Casimir inequalities for a spin-(3/2, ½) Heisenberg strip with two sites, one triangle and one square per cell

Each cell n ∈ ℤ has spins aₙ and bₙ of lengths 3/2 and ½ (ħ = 1), and

H = Σₙ [aₙ·bₙ + aₙ·aₙ₊₁ + aₙ·aₙ₊₂ + bₙ·bₙ₊₁].

Bound the ground-state energy per cell, e, in exact rationals by adding angular momenta.

Bounds are rounded outwards (lower ones down, upper ones up), but a fraction's decimal after ≈ is rounded to the nearest. The gap and percentages come from the printed bounds, and the one after “at most” is rounded up.

Averaged over n, let x = ⟨aₙ·bₙ⟩, y = ⟨aₙ·aₙ₊₁⟩, z = ⟨aₙ·aₙ₊₂⟩ and u = ⟨bₙ·bₙ₊₁⟩, so that e = x + y + z + u. A block here is two groups of spins, with one coupling inside each and one between them. The pairs in a group of total length A add up to [A(A + 1) − Σs(s + 1)]/2, and groups of lengths A ≥ B have a scalar product in [−B(A + 1), AB]. A block's lowest level, averaged over its images under the lattice's symmetries, is a linear inequality on the means, and a linear program combines these.

Single bonds give x ≥ −5/4, y ≥ −15/4, z ≥ −15/4 and u ≥ −3/4, so e ≥ −5/4 − 15/4 − 15/4 − 3/4 = −19/2 = −9.5.

Blocks of three spins:
- b₂·(b₁ + a₂) ≥ −½×(2 + 1), so x + u ≥ −3/2 (the last optimum had −2).
- (a₁ + a₂ + a₃)² ≥ 3/4 (spin ½ or more) puts its three pairs' sum at or above (3/4 − 3×15/4)/2, so 2y + z ≥ −21/4 (was −45/4).
- With a₁ + a₃ of length 0, 1, 2 or 3, 2 a₂·(a₁ + a₃) + 5 a₁·a₃ is at least 0 − 75/4 = −75/4, −5 − 55/4 = −75/4, −9 − 15/4 = −51/4 or −12 + 45/4 = −3/4, so 4y + 5z ≥ −75/4 (was −135/4).
Then e = (x + u) + (1/6)(2y + z) + (1/6)(4y + 5z) ≥ −3/2 − 7/8 − 25/8 = −11/2 = −5.5. An optimal point is x = −5/4, y = −5/4, z = −11/4, u = −1/4.

Blocks of four spins:
- a₃·(a₁ + b₃ + a₅) ≥ −3/2×(7/2 + 1), so x + 2z ≥ −27/4.
- b₂·(b₁ + a₂ + b₃) ≥ −½×(5/2 + 1), so x + 2u ≥ −7/4.
- With a₂ + a₃ of length 0, 1, 2 or 3, (a₁ + a₄)·(a₂ + a₃) + 2 a₂·a₃ is at least 0 − 15/2 = −15/2, −4 − 11/2 = −19/2, −8 − 3/2 = −19/2 or −12 + 9/2 = −15/2, so 2y + z ≥ −19/4 (was −21/4).
Then e = (1/4)(x + 2z) + (1/2)(x + u) + (1/4)(x + 2u) + (1/2)(2y + z) ≥ −27/16 − 3/4 − 7/16 − 19/8 = −21/4 = −5.25. An optimal point is x = −5/4, y = −1, z = −11/4, u = −1/4. Such blocks of five or six gain nothing in x, y, z and u alone.

Bring in the uncoupled p = ⟨aₙ·bₙ₊₁ + bₙ·aₙ₊₁⟩/2 and q = ⟨aₙ·bₙ₊₂ + bₙ·aₙ₊₂⟩/2, which must cancel in the end:
- With a₂ + b₂ + a₃ + b₃ of length 0, 1, 2, 3 or 4, (a₁ + a₄)·(a₂ + b₂ + a₃ + b₃) + 2 (a₂·b₂ + a₂·a₃ + a₂·b₃ + b₂·a₃ + b₂·b₃ + a₃·b₃) is at least −9, −11, −11, −9 or −4, so 2x + 2y + z + u + 3p + q ≥ −11/2.
- With a₂ + a₃ of length 0, 1, 2 or 3, −4 b₁·(a₂ + a₃) + a₂·a₃ is at least 0 − 15/4 = −15/4, −2 − 11/4 = −19/4, −4 − 3/4 = −19/4 or −6 + 9/4 = −15/4, so y − 4p − 4q ≥ −19/4.
- With a₁ + a₃ of length 0, 1, 2 or 3, −2 b₂·(a₁ + a₃) + a₁·a₃ is at least 0 − 15/4 = −15/4, −1 − 11/4 = −15/4, −2 − 3/4 = −11/4 or −3 + 9/4 = −3/4, so z − 4p ≥ −15/4.
- With b₁ + b₂ of length 0 or 1, −2 a₃·(b₁ + b₂) + 3 b₁·b₂ is at least 0 − 9/4 = −9/4 or −3 + 3/4 = −9/4, so 3u − 2p − 2q ≥ −9/4.
Then e = (38/89)(2x + 2y + z + u + 3p + q) + (13/89)(x + 2z) + (6/89)(2y + z) + (1/89)(y − 4p − 4q) + (19/89)(z − 4p) + (17/89)(3u − 2p − 2q) ≥ −209/89 − 351/356 − 57/178 − 19/356 − 285/356 − 153/356 = −879/178 ≈ −4.9382. An optimal point is x = −361/356, y = −335/356, z = −1021/356, u = −41/356, p = 157/712, q = 521/712.

Bring in the uncoupled r = ⟨aₙ·aₙ₊₃⟩ and t = ⟨aₙ·aₙ₊₄⟩, which must cancel in the end:
- With a₂ + b₂ + a₄ of length ½, 3/2, 5/2 or 7/2, −a₁·(a₂ + b₂ + a₄) + a₂·b₂ + a₂·a₄ + b₂·a₄ is at least −3/4 − 15/4 = −9/2, −9/4 − 9/4 = −9/2, −15/4 + 1/4 = −7/2 or −21/4 + 15/4 = −3/2, so x − y + z − p + q − r ≥ −9/2.
- With a₁ + a₂ + b₃ + a₄ + a₅ of length ½, 3/2, 5/2, 7/2, 9/2, 11/2 or 13/2, 3 a₃·(a₁ + a₂ + b₃ + a₄ + a₅) + a₁·a₂ + a₁·b₃ + a₁·a₄ + a₁·a₅ + a₂·b₃ + a₂·a₄ + a₂·a₅ + b₃·a₄ + b₃·a₅ + a₄·a₅ is at least −45/4, −69/4, −77/4, −81/4, −81/4, −77/4 or −69/4, so 3x + 8y + 7z + 2p + 2q + 2r + t ≥ −81/4.
- With a₁ + b₃ + a₅ of length ½, 3/2, 5/2 or 7/2, 7 a₃·(a₁ + b₃ + a₅) + 3 (a₁·b₃ + a₁·a₅ + b₃·a₅) is at least −35/4 − 45/4 = −20, −105/4 − 27/4 = −33, −147/4 + 3/4 = −36 or −189/4 + 45/4 = −36, so 7x + 14z + 6q + 3t ≥ −36.
- With b₁ + a₂ of length 1 or 2, 4 b₂·(b₁ + a₂) + b₁·a₂ is at least −4 − 5/4 = −21/4 or −6 + 3/4 = −21/4, so 4x + 4u + p ≥ −21/4.
- With a₁ + a₂ + a₄ + a₅ of length 0, 1, 2, 3, 4, 5 or 6, −8 b₃·(a₁ + a₂ + a₄ + a₅) + a₁·a₂ + a₁·a₄ + a₁·a₅ + a₂·a₄ + a₂·a₅ + a₄·a₅ is at least −15/2, −21/2, −25/2, −27/2, −27/2, −25/2 or −21/2, so 2y + z − 16p − 16q + 2r + t ≥ −27/2.
- With a₁ + a₂ of length 0, 1, 2 or 3, −4 a₅·(a₁ + a₂) + 3 a₁·a₂ is at least 0 − 45/4 = −45/4, −6 − 33/4 = −57/4, −12 − 9/4 = −57/4 or −18 + 27/4 = −45/4, so 3y − 4r − 4t ≥ −57/4.
- With a₁ + b₂ of length 1 or 2, −4 a₄·(a₁ + b₂) + 3 a₁·b₂ is at least −6 − 15/4 = −39/4 or −12 + 9/4 = −39/4, so 3p − 4q − 4r ≥ −39/4.
Then e = (2033/26693)(x − y + z − p + q − r) + (9739/80079)(3x + 8y + 7z + 2p + 2q + 2r + t) + (138/26693)(7x + 14z + 6q + 3t) + (13955/106772)(4x + 4u + p) + (11/80079)(2y + z − 16p − 16q + 2r + t) + (916/26693)(3y − 4r − 4t) + (4246/26693)(3u − 2p − 2q) + (803/106772)(3p − 4q − 4r) ≥ −18297/53386 − 262953/106772 − 4968/26693 − 293055/427088 − 99/53386 − 13053/26693 − 19107/53386 − 31317/427088 = −122784/26693 ≈ −4.5999.

All two-group blocks of up to six among nine consecutive spins (ordered a₁, b₁, a₂, …), with 13 unknowns, give e ≥ −4.5461 from 12 inequalities, a separate certificate that is not printed. The uncoupled p, q, r and t were picked with hindsight, by trying subsets of the means in this program's certificate.

From above, take products of blocks in which two groups at full length are coupled to their least total spin. The projection theorem gives the moments, and a bond between blocks has their product. Periods of 1, 2, 3 and 4 cells were searched.
- Single spins, repeated every four cells: point a₁, b₂, b₃, a₄ up and b₁, a₂, a₃, b₄ down. Then x = −3/4, y = (−2×9/4 + 2×9/4)/4 = 0, z = −9/4 and u = (−2×1/4 + 2×1/4)/4 = 0, so e ≤ −3.
- Pairs: nothing lower was found.
- Up to four spins, repeated every four cells: couple a₂ + b₄ + a₅ (spin 7/2) with a₄ to total spin 2, pointing up, so that, for example, ⟨a₄·b₄⟩ = −27/28, ⟨a₂·a₄⟩ = −81/28, ⟨bᶻ₄⟩ = 3/7, ⟨aᶻ₂⟩ = 9/7 and ⟨aᶻ₄⟩ = −1; couple b₂ + a₃ (spin 2) with b₃ to total spin 3/2, pointing down, so that ⟨b₂·b₃⟩ = −3/8, ⟨a₃·b₃⟩ = −9/8, ⟨bᶻ₂⟩ = −9/20, ⟨aᶻ₃⟩ = −27/20 and ⟨bᶻ₃⟩ = 3/10; point b₁ down. Then x = (−9/14 − 81/140 − 9/8 − 27/28)/4 = −927/1120, y = (81/49 − 243/140 + 27/20 − 81/28)/4 = −1593/3920, z = (−2×243/140 − 81/28 − 9/7)/4 = −153/80 and u = (9/40 − 3/8 + 9/70 − 3/14)/4 = −33/560, so e ≤ −25131/7840 ≈ −3.2055.

Numerically, locally translation-invariant density matrices on 8 spins certify e ≥ −4.564 (2 s for the best cluster tried), and a matrix-product state of bond dimension 32 certifies e ≤ −4.040 (3 s). The gap between the rational bounds −4.5461 (from all two-group blocks) and −25131/7840 is 1.34, about 33% of |e| ≈ 4.040. By the numerical bounds, the rational lower bound's own error is at most 38% of that gap.

The matrix-product state has x = −1.033, y = −0.755, z = −2.125, u = −0.128, p = 0.220, q = 0.534, r = 1.351 and t = 0.783 (uncertified). Its excess over −122784/26693, which includes its own error, is the sum of each inequality's slack times its multiplier:

inequality | slack | multiplier | product
x − y + z − p + q − r ≥ −9/2 | 1.060 | 2033/26693 | 0.081
3x + 8y + 7z + 2p + 2q + 2r + t ≥ −81/4 | 1.229 | 9739/80079 | 0.149
7x + 14z + 6q + 3t ≥ −36 | 4.572 | 138/26693 | 0.024
4x + 4u + p ≥ −21/4 | 0.826 | 13955/106772 | 0.108
2y + z − 16p − 16q + 2r + t ≥ −27/2 | 1.286 | 11/80079 | 0.0002
3y − 4r − 4t ≥ −57/4 | 3.449 | 916/26693 | 0.118
3u − 2p − 2q ≥ −9/4 | 0.358 | 4246/26693 | 0.057
3p − 4q − 4r ≥ −39/4 | 2.870 | 803/106772 | 0.022

These products, from the rounded means, add up to 0.5592.

With coupling J on the u bonds, e = x + y + z + Ju. Keep to coupled pairs. Other blocks then matter too:
- a₃·(a₁ + a₅) ≥ −3/2×(3 + 1), so z ≥ −3.
- b₂·(b₁ + b₃) ≥ −½×(1 + 1), so u ≥ −1/2.

J | optimal x, y, z, u | e ≥
0 to 3/2 | −5/4, −1, −11/4, −1/4 | −5 − (1/4)J
3/2 to 4 | −3/4, −7/8, −3, −1/2 | −37/8 − (1/2)J